Raising a lower bound with batches of operators: 9 electrons in 7 orbitals of the radical C[C]=C=S

The radical C₃H₃S (SMILES C[C]=C=S, with its heavy atoms numbered from the left). Its heavy atoms lie along y. Bond lengths in Å: C2–C3 1.22; C3–S 1.63. We keep 9 electrons in 7 delocalized ROHF/6-31G orbitals of the doublet, named by their main parts, and freeze the other 28. Filled in the mean field: 1 = s(S), 2 = πx(C2–C3) + px(S), 3 = πz(C2–C3–S), 4 = πx(C2–C3) − px(S). Half filled: 5 = pz(C2) − pz(S). Empty: 6 = πx*(C2–C3), 7 = πz*(C2–C3).

Let a_p and b_p remove an up and a down electron from orbital p, and E_pq = a_p†a_q + b_p†b_q. Then H = Σ h_pq E_pq + ½ Σ (pq|rs) (E_pq E_rs − δ_qr E_ps) is defined by these rounded integrals, with h_pq = h_qp and (pq|rs) = (qp|rs) = (rs|pq). Any others are set to zero. That can drop small repulsion integrals. With that and the rounding, this H is only a model of the active space. Energies are in millihartree.
h11 = −3390, h22 = −3015, h33 = −2962, h44 = −2824, h55 = −2916, h66 = −2529, h77 = −2474, h24 = 137, h26 = 186, h35 = 151, h37 = 206, h46 = 189, h57 = 136
(11|11) = 561, (11|22) = 303, (11|33) = 249, (11|44) = 351, (11|55) = 418, (11|66) = 227, (11|77) = 216, (22|22) = 374, (22|33) = 362, (22|44) = 340, (22|55) = 309, (22|66) = 398, (22|77) = 367, (33|33) = 425, (33|44) = 313, (33|55) = 299, (33|66) = 415, (33|77) = 440, (44|44) = 346, (44|55) = 324, (44|66) = 339, (44|77) = 320, (55|55) = 394, (55|66) = 276, (55|77) = 281, (66|66) = 503, (66|77) = 463, (77|77) = 506
(12|12) = 31, (13|13) = 12, (14|14) = 58, (15|15) = 79, (16|16) = 8, (23|23) = 13, (24|24) = 118, (25|25) = 10, (26|26) = 88, (27|27) = 9, (34|34) = 8, (35|35) = 69, (36|36) = 12, (37|37) = 109, (45|45) = 15, (46|46) = 74, (57|57) = 46, (67|67) = 19
(11|24) = −128, (11|35) = −96, (11|37) = −18, (11|46) = −76, (11|57) = −72, (22|24) = 24, (22|26) = −41, (22|35) = 15, (22|37) = −38, (22|46) = −14, (33|24) = 64, (33|26) = −45, (33|35) = 53, (33|37) = −49, (33|57) = 12, (44|24) = −15, (44|35) = −8, (44|57) = −8, (55|24) = −59, (55|35) = −58, (55|37) = −11, (55|46) = −37, (55|57) = −41, (66|24) = 107, (66|26) = −40, (66|35) = 69, (66|37) = −25, (66|46) = 34, (66|57) = 32, (77|24) = 101, (77|26) = −20, (77|35) = 85, (77|37) = −8, (77|46) = 44, (77|57) = 48
(12|14) = −42, (12|16) = 15, (13|15) = −29, (13|17) = 8, (14|16) = −21, (15|17) = −22, (23|45) = 9, (23|67) = 13, (24|35) = 75, (24|37) = 14, (24|46) = 61, (24|57) = 49, (25|45) = −8, (26|37) = 76, (26|46) = 55, (26|57) = 28, (27|36) = 10, (34|67) = 8, (35|37) = 14, (35|46) = 41, (35|57) = 44, (37|46) = 57, (37|57) = 48, (46|57) = 47

E₀ is the lowest energy of this finite-basis H for 9 electrons with total spin 1/2. ⟨H⟩ is linear in the moments γ_pq = ⟨E_pq⟩ and Γ(pq|rs) = ⟨E_pq E_rs⟩ − δ_qr γ_ps, the spin-free one- and two-electron reduced density matrices (RDMs). As H is real, we can take the state to be real, with γ_pq = γ_qp and Γ(pq|rs) = Γ(rs|pq) = Γ(qp|sr). Minimizing ⟨H⟩ over all values of the moments that meet a chosen set of necessary conditions is a semidefinite program, and gives a lower bound (the variational 2-RDM method, or bootstrap).

Our operators are the excitations E_pq, the triplet excitations M_pq = √6 b_p†a_q, the singlet pairs S_pq = b_q a_p + b_p a_q, the triplet pairs T_pq = √6 a_q a_p, the hole pairs S† and T†, and c_p = √2 a_p and c†. The square roots only clear fractions. Averaging a state over all directions of its spin leaves γ and Γ unchanged, so we always do so, for trial states too. Then γ and Γ determine the averages of our operators' products, through ⟨a_p†a_q⟩ = γ_pq/2, ⟨a_p†b_r†b_s a_q⟩ = [2Γ(pq|rs) + Γ(ps|rq)]/6 and ⟨a_p†a_r†a_s a_q⟩ = [Γ(pq|rs) − Γ(ps|rq)]/6, and the same with a and b exchanged.

The N-representability conditions that we impose are:
- Sum rules, two for the number of electrons and one for the total spin: Σ γ_pp = 9, Σ_r Γ(pq|rr) = 8γ_pq and Σ Γ(pq|qp) = −24.
- The square O†O has ⟨O†O⟩ ≥ 0 for every real combination O of the operators in a chosen basis, so that their moment matrix ⟨A†B⟩ is positive semidefinite. It has a block for each type of operator, and the constant 1 counts as type E. Complete blocks give the P (S, T), Q (S†, T†) and G (E, M) conditions.

For a cubic operator O, the three-body terms cancel in the anticommutator {O†, O} = O†O + OO†, which we take as its square. So ⟨{O†, O}⟩ ≥ 0 is one more condition on the same moments (Erdahl). Cubic operators in the basis get blocks of their own, with entries ⟨{A†, B}⟩. The blocks Ec and Ma hold the products E_pq c_r (spin 1/2) and M_pq a_r (spin 3/2), and if complete they give the T2 condition. Sc and Ta hold S_pq c_r (spin 1/2) and T_pq a_r (spin 3/2), and give T1. Not all are independent, as S_pq c_r + S_qr c_p + S_rp c_q = 0.

This H is small enough to diagonalize, so we do that first. To make a trial state, we take the main kets of the exact lowest state, and optimize and round their amplitudes. This trial state, which we don't normalize, gives an upper bound. In its kets, pq creates the singlet pair a_p†b_q† + a_q†b_p†, pp creates a_p†b_p†, and a lone p creates a_p†.
ψ = 500|11 22 33 44 5⟩ − 47|11 22 44 77 5⟩ − 38|11 22 35 44 7⟩ − 36|11 33 44 66 5⟩ − 35|11 22 33 66 5⟩ + 30|11 22 46 55 3⟩ + 28|11 24 33 66 5⟩ + 20|11 22 44 77 3⟩ − 20|11 26 37 44 5⟩ − 19|11 22 37 44 5⟩ − 18|11 22 33 46 7⟩ − 17|11 22 37 46 5⟩ − 11|11 26 33 44 7⟩ + 10|11 26 33 44 5⟩ − 8|11 26 44 55 3⟩ + 8|11 44 66 77 5⟩ + 7|11 22 66 77 5⟩ + 7|11 23 44 67 5⟩ − 7|11 24 66 77 5⟩ − 6|11 22 44 66 5⟩ − 6|22 33 44 55 7⟩ + 5|11 22 33 44 7⟩ + 5|11 22 35 66 7⟩ − 5|11 22 55 66 7⟩ + 4|11 22 33 46 5⟩ + 4|11 22 35 46 7⟩ + 4|11 22 44 55 7⟩ − 4|11 22 66 77 3⟩ − 4|11 24 35 66 7⟩ + 4|11 24 66 77 3⟩ − 4|11 33 44 77 5⟩ − 4|11 44 66 77 3⟩ + 3|11 22 46 77 5⟩ + 2|11 22 34 67 5⟩ − 2|11 22 46 77 3⟩ + 2|11 24 33 66 7⟩ − 2|11 24 55 66 3⟩ + 2|11 24 55 66 7⟩ + 2|11 35 44 66 7⟩
Its energy is U ≈ −15942.164, and its correlation energy, counted from its first ket, is 69. The orbitals hold 2.00, 1.97, 1.95, 1.97, 1.00, 0.06 and 0.05 electrons. By the gap we mean U minus the lower bound, and by a gain or loss a rise or fall of the lower bound. We also use E₀ to judge our progress and decide when to stop.

We start with every linear and quadratic operator in the basis. The bound is then −15957.00.

For a large molecule, one solve for each operator is too slow, so here we add batches of up to 6. A candidate is an operator or small group that would give its block a negative eigenvalue at the minimizer, and its square is that of the lowest eigenvector. In each round we shortlist up to 80 candidates, by cheap estimates that use ψ. Choices are made before rounding, and ties or very near ties are broken arbitrarily. Gains, losses and computed bounds follow from the rounded gaps, so a very small gain or loss shows as zero. Moments, matrix entries, weights and other diagnostics are each rounded from unrounded values, so they can disagree in the last digits, or show as zero when small. Numbers are computed in floating point unless they are called proved. Proved bounds are rounded outwards, and the windows between them come from the printed numbers, as do percentages. By the minimizer we mean the optimal moments, taken near their analytic centre if they aren't unique.

If a square averages to −v at the minimizer, forcing it up to zero should raise the bound by about kv²/2, where k is its stiffness. A new operator often gains more than that, since it allows other squares too. One extra solve gives the stiffness of every square: 1/k = gᵀ(∇²Φ)⁻¹g, where g is the gradient of that average with respect to the independent moments, and Φ = −μ Σ log det is the interior-point solver's barrier, summed over the blocks and scalar inequalities, at the central path's point with μ = gap/200.

Candidates can overlap, if they push the minimizer the same way. With C_ij = g_iᵀ(∇²Φ)⁻¹g_j, the overlap of two is C_ij/√(C_ii C_jj), and a batch's joint estimate is the maximum of w·v − wᵀCw/2 over weights w ≥ 0. We fill batches in several ways: by violation per operator, by estimate per operator, by whatever adds most to the joint estimate per operator, and by estimate within each of the two most promising blocks, if that gives a full batch that is new. To offset the factors √6, we divide the violations in blocks Ma and Ta by 1.5 before comparing them. We then solve again for each batch and keep the best. The gains of single candidates and pairs are shown only for comparison, and the pairs are mostly those with the lowest and highest overlaps.

The dual solution is a certificate: it writes ⟨H⟩ as the bound plus nonnegative terms, such as weighted squares. A term's slack is its value in ψ, so the slacks add up to the gap and show where the bound, or ψ, falls short. In a tight certificate, an operator's square can therefore have a large weight only if the operator nearly annihilates ψ. A certificate's split into squares isn't unique, so squares that we quote in different places can come from different splits.

Round 1. The gap is 14.84.
The candidates in any of the batches:
add | lowest eigenvector of the enlarged matrix | eigenvalue −v | eigenvector's square in ψ | k | kv²/2 | gain
M64a6 | M64a6 | −0.010 | 0.033 | 270 | 0.01 | 0.01
S22c6, S44c6, S66c4 | 0.9 S44c6 − 0.5 S22c6 − 0.1 S66c4 | −0.052 | 0.056 | 140 | 0.19 | 0.21
S34c6, S36c4, S47c2, S56c2 | 0.6 S47c2 − 0.5 S34c6 − 0.5 S56c2 + 0.4 S36c4 | −0.054 | 0.020 | 700 | 1.0 | 0.96
S47c3, S56c3 | 0.8 S47c3 − 0.5 S56c3 | −0.026 | 0.030 | 430 | 0.15 | 0.14
T24a6 | T24a6 | −0.058 | 0.0020 | 440 | 0.74 | 0.97
T35a7 | T35a7 | −0.064 | 0.0022 | 470 | 1.0 | 1.24
Some pairs of them:
one | other | overlap | gain from both
M64a6 | T35a7 | −0.30 | 1.52
S22c6, S44c6, S66c4 | T35a7 | 0.37 | 1.25
S34c6, S36c4, S47c2, S56c2 | S47c3, S56c3 | 0.68 | 0.96
The batches:
filled by | candidates | sum of estimates | joint estimate | gain
most violated | T35a7; T24a6; S22c6, S44c6, S66c4; M64a6 | 1.94 | 1.3 | 2.00
highest estimates | T35a7; T24a6; S34c6, S36c4, S47c2, S56c2 | 2.74 | 2.0 | 2.70
best joint estimate | T35a7; T24a6; S34c6, S36c4, S47c2, S56c2 | 2.74 | 2.0 | 2.70
block Sc only | S34c6, S36c4, S47c2, S56c2; S47c3, S56c3 | 1.15 | 1.0 | 0.96
We keep S34c6, S36c4, S47c2, S56c2, T24a6 and T35a7. Since S47c2 takes an electron from the nearly empty πz*(C2–C3), and its adjoint puts an electron into the nearly full πx(C2–C3) + px(S), both nearly annihilate ψ, and its square averages to only 0.080 there. The new certificate has S47c2 in the square of S56c2 − 0.95 S47c2 + 0.85 S34c6 − 0.8 S36c4, with weight 8.5.

Round 2. The gap is 12.14.
Slack in each block or other part of the certificate, leaving out any that rounds to zero: E 6.7, M 2.2, S 0.2, S† 1.8, T 0.3, T† 0.2, Sc 0.6, Ta 0.1.
The candidates in any of the batches:
add | eigenvector | −v | in ψ | k | kv²/2 | gain
S22c7, S33c7 | 0.9 S33c7 − 0.3 S22c7 + 0.2 S36c4 − 0.1 S56c2 + … | −0.027 | 0.023 | 290 | 0.11 | 0.11
S22c7, S33c7, S37c5 | 0.9 S33c7 − 0.3 S37c5 + 0.2 S36c4 − 0.2 S22c7 + … | −0.037 | 0.016 | 360 | 0.25 | 0.37
S36c2 | 0.7 S36c2 − 0.5 S47c2 + 0.4 S56c2 + 0.3 S34c6 + … | −0.012 | 0.020 | 670 | 0.05 | 0.06
S44c7, S45c6 | 0.7 S45c6 − 0.4 S56c2 + 0.4 S36c4 + 0.4 S44c7 + … | −0.017 | 0.030 | 750 | 0.11 | 0.17
S56c4 | 0.6 S56c2 − 0.4 S36c4 − 0.4 S47c2 + 0.3 S56c4 + … | −0.0053 | 0.022 | 1800 | 0.03 | 0.08
T23a7 | T24a6 + 0.2 T23a7 | −0.00043 | 0.0028 | 6900 | <0.01 | 0.01
T24a7 | 0.9 T35a7 + 0.3 T24a7 | −0.025 | 0.014 | 1200 | 0.38 | 0.44
T24a7, T25a6, T34a6 | 0.5 T35a7 + 0.5 T24a7 + 0.5 T25a6 + 0.5 T34a6 | −0.064 | 0.0068 | 680 | 1.4 | 1.50
T25a7, T34a7, T35a6 | 0.6 T34a7 + 0.5 T24a6 + 0.5 T35a6 + 0.4 T25a7 | −0.067 | 0.0069 | 750 | 1.7 | 1.65
T34a6 | T35a7 − 0.3 T34a6 | −0.0043 | 0.0078 | 1800 | 0.02 | 0.07
T35a6 | 0.9 T24a6 + 0.3 T35a6 | −0.026 | 0.014 | 1100 | 0.37 | 0.42
Some pairs of them:
one | other | overlap | gain from both
S22c7, S33c7 | T35a6 | 0.09 | 0.49
T24a7 | T35a6 | 0.89 | 0.49
T24a7, T25a6, T34a6 | T25a7, T34a7, T35a6 | 0.97 | 1.72
T25a7, T34a7, T35a6 | T34a6 | −0.24 | 1.68
The batches:
filled by | candidates | sum of estimates | joint estimate | gain
most violated | T35a6; T24a7; S22c7, S33c7; S36c2; S56c4 | 0.94 | 0.51 | 0.71
highest estimates | T25a7, T34a7, T35a6; T24a7, T25a6, T34a6 | 3.1 | 1.7 | 1.72
best joint estimate | T25a7, T34a7, T35a6; T34a6; S56c4; T23a7 | 1.75 | 2.0 | 2.01
block Sc only | S22c7, S33c7, S37c5; S44c7, S45c6; S36c2 | 0.41 | 0.36 | 0.60
We keep S56c4, T23a7, T25a7, T34a6, T34a7 and T35a6. Since S56c4 takes an electron from the nearly empty πx*(C2–C3), and its adjoint puts an electron into the nearly full πx(C2–C3) − px(S), both nearly annihilate ψ, and its square averages to only 0.044 there. The new certificate has S56c4 in the square of S47c2 − 0.94 S34c6 − 0.8 S56c2 + 0.4 S36c4 − 0.24 S56c4, with weight 11, and its cross terms with S56c4 supply −6.9 of the coefficient −16 of Γ(35|44) in ⟨H⟩.

Round 3. The gap is 10.13.
Terms with most slack, taking at most one from each block: the square of E37 + 0.75 E26 + 0.75 E46 − 1.13 + … with weight 132 has 2.2; the square of S55† + 0.99 S35† − 0.62 S37† − 0.27 S26† + … with weight 8.4 has 0.7.
The candidates in any of the batches:
add | eigenvector | −v | in ψ | k | kv²/2 | gain
S22c6, S44c6 | 0.8 S44c6 − 0.6 S22c6 | −0.025 | 0.054 | 140 | 0.04 | 0.05
S22c7, S33c7 | S33c7 − 0.2 S22c7 + 0.1 S34c6 + 0.07 S36c4 + … | −0.029 | 0.020 | 300 | 0.13 | 0.17
S25c6 | 0.6 S47c2 − 0.5 S34c6 + 0.4 S25c6 − 0.4 S56c2 + … | −0.0054 | 0.017 | 2800 | 0.04 | 0.08
S26c5 | 0.6 S56c2 − 0.5 S47c2 + 0.5 S34c6 + 0.3 S26c5 + … | −0.0038 | 0.012 | 6700 | 0.05 | 0.08
S33c7 | S33c7 + 0.1 S36c4 + 0.09 S47c2 − 0.05 S56c2 + … | −0.017 | 0.017 | 330 | 0.05 | 0.05
S44c7 | 0.6 S34c6 − 0.5 S47c2 + 0.4 S56c2 + 0.3 S44c7 + … | −0.010 | 0.018 | 2600 | 0.13 | 0.22
S57c3 | 0.6 S47c2 − 0.6 S34c6 − 0.5 S56c2 − 0.2 S57c3 + … | −0.0018 | 0.019 | 6000 | 0.01 | 0.03
T23a4, T24a7, T25a6, T45a6 | 0.7 T25a6 + 0.6 T45a6 + 0.2 T24a7 + 0.2 T34a6 + … | −0.025 | 0.010 | 770 | 0.24 | 0.48
T24a7, T25a6, T45a6 | 0.6 T25a6 + 0.6 T45a6 + 0.3 T34a6 + 0.3 T24a7 + … | −0.018 | 0.010 | 880 | 0.14 | 0.28
T36a7, T45a7 | 0.5 T35a6 + 0.5 T25a7 + 0.4 T45a7 + 0.4 T36a7 + … | −0.012 | 0.013 | 1500 | 0.11 | 0.19
T45a7 | 0.5 T35a6 + 0.5 T25a7 − 0.4 T24a6 + 0.4 T45a7 + … | −0.0065 | 0.012 | 2200 | 0.05 | 0.11
T56a7 | 0.7 T24a6 + 0.6 T34a7 + 0.3 T23a7 + 0.06 T56a7 + … | −0.0074 | 0.011 | 3100 | 0.08 | 0.19
Some pairs of them:
one | other | overlap | gain from both
S22c6, S44c6 | S25c6 | −0.09 | 0.13
S25c6 | S26c5 | 0.99 | 0.08
S25c6 | T45a7 | −0.22 | 0.24
S26c5 | S57c3 | 0.40 | 0.10
The batches:
filled by | candidates | sum of estimates | joint estimate | gain
most violated | S33c7; S22c6, S44c6; S44c7; S25c6; T56a7 | 0.34 | 0.25 | 0.50
highest estimates | S44c7; T56a7; S22c7, S33c7; T36a7, T45a7 | 0.45 | 0.33 | 0.77
best joint estimate | S44c7; T56a7; T24a7, T25a6, T45a6; S26c5 | 0.40 | 0.42 | 0.94
block Ta only | T56a7; T23a4, T24a7, T25a6, T45a6; T45a7 | 0.37 | 0.32 | 0.57
block Sc only | S44c7; S22c7, S33c7; S26c5; S25c6; S57c3 | 0.36 | 0.24 | 0.55
We keep S26c5, S44c7, T24a7, T25a6, T45a6 and T56a7. The new certificate has S44c7 in the square of S56c2 + 0.91 S34c6 − 0.75 S47c2 + 0.35 S44c7 + …, with weight 14.

Round 4. The gap is 9.19.
The candidates in any of the batches:
add | eigenvector | −v | in ψ | k | kv²/2 | gain
M11a4 | M11a4 | −0.000019 | 0 | 8500 | <0.01 | 0.00
M11a6 | M11a6 | −0.000026 | 0 | 4600 | <0.01 | 0.00
M55a7, M62a7, M73a7, M75a7 | 0.9 M73a7 + 0.4 M75a7 − 0.2 M62a7 − 0.09 M55a7 | −0.033 | 0.024 | 540 | 0.29 | 0.32
M55a7, M73a7 | M73a7 − 0.09 M55a7 | −0.017 | 0.029 | 470 | 0.07 | 0.08
S22c6, S44c6, S46c2, S66c4 | 0.7 S44c6 − 0.6 S22c6 − 0.3 S46c2 − 0.2 S66c4 | −0.026 | 0.036 | 170 | 0.06 | 0.08
S22c7 | 0.6 S56c2 + 0.5 S34c6 − 0.4 S47c2 − 0.1 S22c7 + … | −0.0032 | 0.011 | 7400 | 0.04 | 0.11
S23c4 | 0.6 S56c2 + 0.5 S34c6 − 0.4 S47c2 − 0.02 S23c4 + … | −0.0014 | 0.0092 | 14000 | 0.01 | 0.05
S33c7 | S33c7 + 0.1 S36c4 + 0.1 S34c6 + 0.08 S44c7 + … | −0.027 | 0.017 | 300 | 0.11 | 0.11
S34c2 | 0.6 S56c2 + 0.5 S34c6 − 0.4 S47c2 + 0.024 S34c2 + … | −0.0020 | 0.011 | 11000 | 0.02 | 0.06
S66c5 | 0.6 S34c6 + 0.5 S56c2 − 0.4 S47c2 − 0.04 S66c5 + … | −0.0064 | 0.011 | 5300 | 0.11 | 0.18
S66c7 | 0.5 S56c2 + 0.5 S34c6 − 0.5 S47c2 + 0.018 S66c7 + … | −0.0017 | 0.010 | 10000 | 0.01 | 0.06
T36a7, T45a7 | 0.6 T36a7 − 0.5 T24a6 + 0.5 T45a7 + 0.3 T35a6 + … | −0.016 | 0.015 | 940 | 0.12 | 0.13
Some pairs of them:
one | other | overlap | gain from both
M55a7, M62a7, M73a7, M75a7 | S33c7 | 0.44 | 0.32
M55a7, M73a7 | S34c2 | −0.06 | 0.14
S22c7 | S66c7 | 0.77 | 0.11
S23c4 | S34c2 | 0.90 | 0.08
The batches:
filled by | candidates | sum of estimates | joint estimate | gain
most violated | S33c7; S66c5; S22c6, S44c6, S46c2, S66c4 | 0.28 | 0.22 | 0.31
highest estimates | S66c5; S33c7; M55a7, M62a7, M73a7, M75a7 | 0.51 | 0.40 | 0.48
best joint estimate | S66c5; S33c7; T36a7, T45a7; M55a7, M73a7 | 0.41 | 0.31 | 0.39
block Ma only | M55a7, M62a7, M73a7, M75a7; M11a6; M11a4 | 0.29 | 0.30 | 0.32
block Sc only | S66c5; S33c7; S22c7; S34c2; S66c7; S23c4 | 0.30 | 0.19 | 0.47
We keep M55a7, M62a7, M73a7, M75a7, S33c7 and S66c5. The new certificate has M55a7 in the square of M73a7 + 0.45 M75a7 − 0.17 M62a7 − 0.1 M55a7, with weight 14.

With 24 operators added, the bound is −15950.87 and the gap is 8.71. We stop here, because none of the batches that we try next would close even a twentieth of the gap.

To judge what completing one block would gain, we can add up kv²/2 over the negative eigenvectors that it would have at the last minimizer:
block | lowest eigenvalue | Σ kv²/2 | gain
Ma | −0.036 | 2.8 | 1.57
Sc | −0.059 | 1.7 | 1.93
Ta | −0.018 | 0.17 | 0.33
Completing every cubic block would leave a gap of 4.11.

Call an orbital full if it holds over 1.5 electrons in ψ, empty if under 0.5, and otherwise half-full. This is what the bound loses when a whole class of operators is taken out of the basis, leaving aside the constant and any linear operators:
block | takes electrons from | puts them into | operators | loss
Ma | empty, half-full | half-full | 1 | 0.19
Ma | empty, full | empty | 2 | 0.19
Ma | empty, half-full | empty | 1 | 0.15
Sc | empty, full, half-full | – | 3 | 1.21
Sc | empty, full, full | – | 5 | 1.23
Sc | empty, empty, half-full | – | 1 | 0.16
Ta | empty, full, full | – | 5 | 3.73
Ta | empty, full, half-full | – | 5 | 3.48
Ta | empty, empty, half-full | – | 1 | 0.22

The sum-of-squares certificate for the conditions that we chose, rounded to rational numbers and verified in exact arithmetic, proves E₀ ≥ −15950.88. These are some of its main squares:
weight | operator | slack
199 | E37 + 0.5 E26 + 0.31 E57 − 0.38 + … | 1.5
94 | E24 + 0.77 E35 + 0.67 E66 − 0.92 + … | 0.6
42 | T24a6 + 0.55 T34a7 + 0.25 T35a6 + 0.21 T25a7 + … | 0.2
16 | T25a6 + 0.9 T34a6 + 0.73 T24a7 + 0.65 T45a6 | 0.3
14 | S34c6 + 0.97 S56c2 − 0.69 S47c2 + 0.55 S56c4 + … | 0.4
14 | M73a7 + 0.45 M75a7 − 0.17 M62a7 − 0.1 M55a7 | 0.4

With the trial state, we have proved −15950.88 ≤ E₀ ≤ −15942.16, a window of 8.72, or 13% of ψ's correlation energy. Our earlier diagonalization gave E₀ ≈ −15942.44, so the lower bound is off by 8.44 and the upper by 0.28.